Moment bounds for two spin-3/2 ions joined by a ligand at 95°

The cluster has eight orbitals and 10 electrons, with model parameters in eV:
- ions A and B: orbitals d₁, d₂ and d₃ at ε = −7.6; U = 4, J = 0.6
- ligand L: orbitals x and y at ε = −6; U = 4, J = 1.2
Each atom has Σ εᵢnᵢ + U Σ nᵢ↑nᵢ↓, plus Kanamori's (U − 5J/2)nᵢnⱼ − 2J Sᵢ·Sⱼ + J(c†ᵢ↑c†ᵢ↓cⱼ↓cⱼ↑ + h.c.) for each pair of its orbitals. The hopping −t Σσ (c†ᵢσ cⱼσ + h.c.) has t = 0.74 for A(d₁)–L(x); t = −0.74 for B(d₁)–L(x); t = 0.68 for A(d₁)–L(y) and B(d₁)–L(y); t = 0.1 for A(d₁)–B(d₁).

E(S) is this finite model's lowest energy with total spin S, measured from −44.4 eV, the rounded minimum without hopping. Do high-degree operators on single atoms or bilinears between atoms give the better lower bound?

Bounds are rounded outwards (lower ones down, upper ones up). Gaps and percentages come from the printed numbers, and those marked ≤ are rounded up.

Writing n(s) for n electrons with spin s, the interacting atoms have these lowest energies at and near their fillings:
- A and B: 2(0) at −11.8; 2(1) at −13; 3(1/2) at −14.4; 3(3/2) at −16.2; 4(0) at −13; 4(1) at −14.2
- L: 2(0) at −9.2; 2(1) at −11.6; 3(1/2) at −12; 4(0) at −12

Without hopping, a lowest state has 3(3/2) on A, 4(0) on L and 3(3/2) on B, at −16.2 − 12 − 16.2. With it, numerical eigenvectors give E(0) ≤ −0.8172, E(1) ≤ −0.81875, E(2) ≤ −0.82178 and E(3) ≤ −0.82626. For certified lower bounds we minimize ⟨H⟩ over symmetric moments that make ⟨X†Y⟩ positive semidefinite for X and Y in one list for the whole cluster, in a state annihilated by Σnᵢ − 10, by the total Sᶻ − S and S⁺, and by operators that lead to an impossible sector. The list always has 1, c, c† and the bilinears within each atom.

One route adds the bilinears between atoms, which gives the D, Q and G conditions. The other makes each interacting atom's density matrix positive, and adds the spin-½ parts of its cubic operators c†cc and quintic ones c†c†ccc, with adjoints, in which just one orbital, a hopping one, appears an odd number of times. For example, with A's orbitals numbered in order, the commutator of c₁↑ with that atom's energy is −7.6c₁↑ + 4n₁↓c₁↑ + 2.2n₂↑c₁↑ + 2.8n₂↓c₁↑ − 0.6S⁻₂c₁↓ + 0.6c†₁↓c₂↓c₂↑ + 2.2n₃↑c₁↑ + 2.8n₃↓c₁↑ − 0.6S⁻₃c₁↓ + 0.6c†₁↓c₃↓c₃↑. Spin dressing adds Sᶻc↑ + S⁻c↓, with an ion's spin and another atom's hopping electron.

constraints | moments for each S | seconds | E(1) ≥ | E(2) ≥ | E(3) ≥ | gap/|E(2)|
atomic density matrices | 249, 249, 249 | 0.7 | −1.177 | −1.073 | −0.8343 | 31%
those + cubic | 489, 489, 489 | 2.4 | −0.9158 | −0.8846 | −0.82627 | 7.6%
those + cubic + quintic | 1769, 1769, 1769 | 66 | −0.9016 | −0.8767 | −0.82627 | 6.7%
DQG | 364, 364, 364 | 1.5 | −0.8229 | −0.82187 | −0.82627 | ≤0.02%
DQG + atomic density matrices | 447, 447, 447 | 3.5 | −0.8224 | −0.82187 | −0.82627 | ≤0.02%
both routes | 1887, 1887, 1887 | 81 | −0.8223 | −0.82183 | −0.82627 | ≤0.01%
both + spin dressing | 2343, 2343, 2343 | 158 | −0.8199 | −0.82183 | −0.82627 | ≤0.01%

For the quintet, which hopping takes down to −0.822 eV, DQG ends within 0.09 meV, while the atomic route leaves 54.92 meV. The trial states put the quintet 4.48 meV above the septet, and the table proves at least 4.43 meV. These are some uncertified optimal moments for S = 2, each rounded on its own, where a hop is Σσ (c†c + h.c.).

mean of | first row | with cubic | DQG | last row | trial state, symmetrized
electrons in A(d₁) | 1.000 | 1.112 | 1.138 | 1.138 | 1.138
electrons in A(d₂) | 1.121 | 1.026 | 1.000 | 1.000 | 1.000
electrons in L(x) | 1.694 | 1.817 | 1.851 | 1.851 | 1.851
electrons in L(y) | 1.822 | 1.853 | 1.873 | 1.873 | 1.873
electrons in B(d₁) | 1.000 | 1.112 | 1.138 | 1.138 | 1.138
electrons in B(d₂) | 1.121 | 1.026 | 1.000 | 1.000 | 1.000
spin squared on A | 3.318 | 3.455 | 3.507 | 3.507 | 3.507
spin squared on B | 3.318 | 3.455 | 3.507 | 3.507 | 3.507
hop A(d₁)–L(x) | 0.880 | 0.596 | 0.515 | 0.514 | 0.514
hop A(d₁)–L(y) | 0.512 | 0.486 | 0.457 | 0.457 | 0.457
hop A(d₁)–B(d₁) | 0.532 | 0.166 | 0.071 | 0.070 | 0.070
hop L(x)–B(d₁) | −0.880 | −0.596 | −0.515 | −0.514 | −0.514
spin product of A and B | −0.507 | −0.584 | −0.691 | −0.691 | −0.691

Scaling every hopping changes the comparison as follows, leaving out S = 3 (within 1 meV throughout).

S | factor | E(S) ≤ | with cubic | gap | DQG | gap
1 | 0.25 | −0.062248 | −0.0633 | 1.7% | −0.062273 | ≤0.05%
1 | 0.5 | −0.23681 | −0.2480 | 4.7% | −0.23714 | 0.14%
1 | 2 | −2.4288 | −2.900 | 19% | −2.4635 | 1.4%
1 | 4 | −8.7229 | −8.881 | 1.8% | −8.7861 | 0.72%
2 | 0.25 | −0.062156 | −0.06301 | 1.4% | −0.062158 | ≤0.01%
2 | 0.5 | −0.23685 | −0.2449 | 3.4% | −0.23687 | ≤0.01%
2 | 2 | −2.44121 | −2.762 | 13% | −2.44180 | 0.024%
2 | 4 | −7.5935 | −7.926 | 4.4% | −7.6164 | 0.30%